Ten spin-polarized electrons on Haldane's sphere at 2l = 15 with V₃ repulsion

N = 10 spin-polarized electrons share the 16 orbitals of one Landau level on a sphere, a finite shell with l = 15/2. That is the value 2l = (3/2) N of the conjugate Laughlin ν = 2/3 state. With n_m the number of pairs of angular momentum 2l − m (m odd), and Haldane's pseudopotentials V_m as coefficients,
H = n₃.
Bound the ground-state energy E.

After allowing for any numerical error, bounds are rounded outwards (lower ones down, upper ones up), and the certificate's constant down. Gaps come from the printed numbers.

The 8 numbers n_m ≥ 0 sum to 45. Spread evenly over the pair states they give 9.375, the mean energy of all 8,008 states. The occupations 0001111111111000 of the L_z orbitals give E ≤ 7.808. An unrestricted determinant (0.2 s) gives E ≤ 7.758. The best vector in 338 occupation states (30 ms) gives E ≤ 6.804. Gaps to the best upper bound are given as shares of the 2.571 gained below that mean.

Minimizing ⟨H⟩ over mean n_m, under conditions that every state obeys, bounds E from below. The rank-k density multipole has the square G_k = 10 + 2 Σ R_k(m) n_m ≥ 0, where the 6j symbol in R_k(m) = 16(−1)^m{15/2 15/2 15−m; 15/2 15/2 k} makes it a polynomial in x = (15 − m)(16 − m)/127.5 − 1: R₁ = x, R₂ = (255 x² + 2 x − 85)/168. The six holes form h_m = n_m − (1/4) w_m ≥ 0 pairs in a channel of w_m states, so n₁ ≥ 29/4, n₃ ≥ 25/4, n₅ ≥ 21/4 and so on.
The G_k with k ≤ 5 leave the bound at the trivial 0.
With G₁, …, G₆ alone, the minimum 2.332 has n₁ ≈ 10.85, n₃ ≈ 2.3329, n₅ ≈ 15.02, n₇ ≈ 4.15, n₉ ≈ 12.05 and n₁₅ ≈ 0.598, where R₆ ≈ −0.309, 0.130, −0.288, 0.317, 0.038, 1.000 and G₁ = G₂ = G₄ = G₅ = G₆ = 0. Dually, with rounded multipliers, every V_m ≥ 0.3603 + 0.7003 R₁ + 0.0221 R₂ + 0.4107 R₄ + 0.8684 R₅ + 0.7755 R₆, and Σ R_k n_m ≥ −5, so E ≥ 45·0.3603 − 5·2.7770 ≥ 2.328.
With G₁, …, G₁₀ alone, the minimum 2.831 has n₁ ≈ 10.75, n₃ ≈ 2.8315, n₅ ≈ 13.74, n₇ ≈ 6.42, n₉ ≈ 9.36, n₁₁ ≈ 1.65 and n₁₅ ≈ 0.246, where R₁₀ ≈ −0.008, −0.157, −0.330, 0.304, −0.288, 0.338, 1.000 and G₁ = G₂ = G₄ = G₅ = G₆ = G₁₀ = 0. Dually, again with rounded multipliers, every V_m ≥ 0.3894 + 0.6617 R₁ + 0.0395 R₂ + 0.4502 R₄ + 1.0026 R₅ + 0.5378 R₆ + 0.2473 R₁₀, so E ≥ 45·0.3894 − 5·2.9391 ≥ 2.827.
Each row gives the bound, and the multipole that its minimum violates most, both from unrounded n_m.
conditions | E ≥ | gap | worst multipole | time
G_k, k ≤ 5 | 0.000 | 265% | G₆ = −11 | <1 ms
G_k, k ≤ 6 | 2.332 | 174% | G₁₀ = −4.0 | 1 ms
G_k, k ≤ 8 | 2.332 | 174% | G₁₀ = −4.0 | 1 ms
G_k, k ≤ 10 | 2.831 | 155% | G₁₃ = −1.3 | 1 ms
G_k, k ≤ 12 | 2.831 | 155% | G₁₃ = −1.3 | 2 ms
G_k, k ≤ 15 | 3.071 | 145% | all ≥ 0 | 2 ms
all G_k, holes | 6.250 | 22% | all ≥ 0 | 3 ms

A rounded certificate for the full linear program subtracts
h₃
from H, leaving the constant 6.25000 and pair energies ≥ 0.00000. So E ≥ 0 + 6.25000 ≥ 6.250. The best trial state's excess of 0.554 over that sits, by unrounded values, in h₃ (100%).

For cubic O, O†O + OO† has no three-body part, so it constrains the n_m too. Its positivity for O = a†a†a† (T1: 18 blocks up to 3×3, 30 ms) leaves the bound as it is. Adding O = a†a†a (T2: 22 blocks up to 8×8, 70 ms) leaves the bound as it is. In all, 6.250 ≤ E ≤ 6.804.

The mean n_m at each optimum, and the structure factor from all the unrounded n_m (uncertified):
m | x | spread evenly | linear program | best trial
1 | 0.65 | 10.88 | 12.13 | 10.05
3 | 0.22 | 9.38 | 6.25 | 6.80
5 | −0.14 | 7.88 | 6.50 | 10.86
7 | −0.44 | 6.38 | 7.92 | 5.35
9 | −0.67 | 4.88 | 3.25 | 6.57
11 | −0.84 | 3.38 | 7.45 | 3.15
13 | −0.95 | 1.88 | 1.25 | 1.60
15 | −1.00 | 0.38 | 0.25 | 0.62
G_k/10 for k = 1, …, 12, linear program: 0, 1.04, 0.48, 0, 0.28, 0, 0.89, 0.20, 0.51, 1.09, 0.05, 0.46.
Best trial: 0.00, 0.39, 0.73, 0.50, 0.28, 0.22, 0.46, 1.03, 0.44, 0.18, 0.30, 0.50.

With the same H and other fluxes:
2l | E ≥ | E ≤
13 | 9.000 | 9.001
14 | 7.666 | 8.009
15 | 6.250 | 6.804
16 | 5.297 | 6.241
The cusp E(14) + E(16) − 2E(15) lies between −0.645 and 1.750, which leaves its sign open.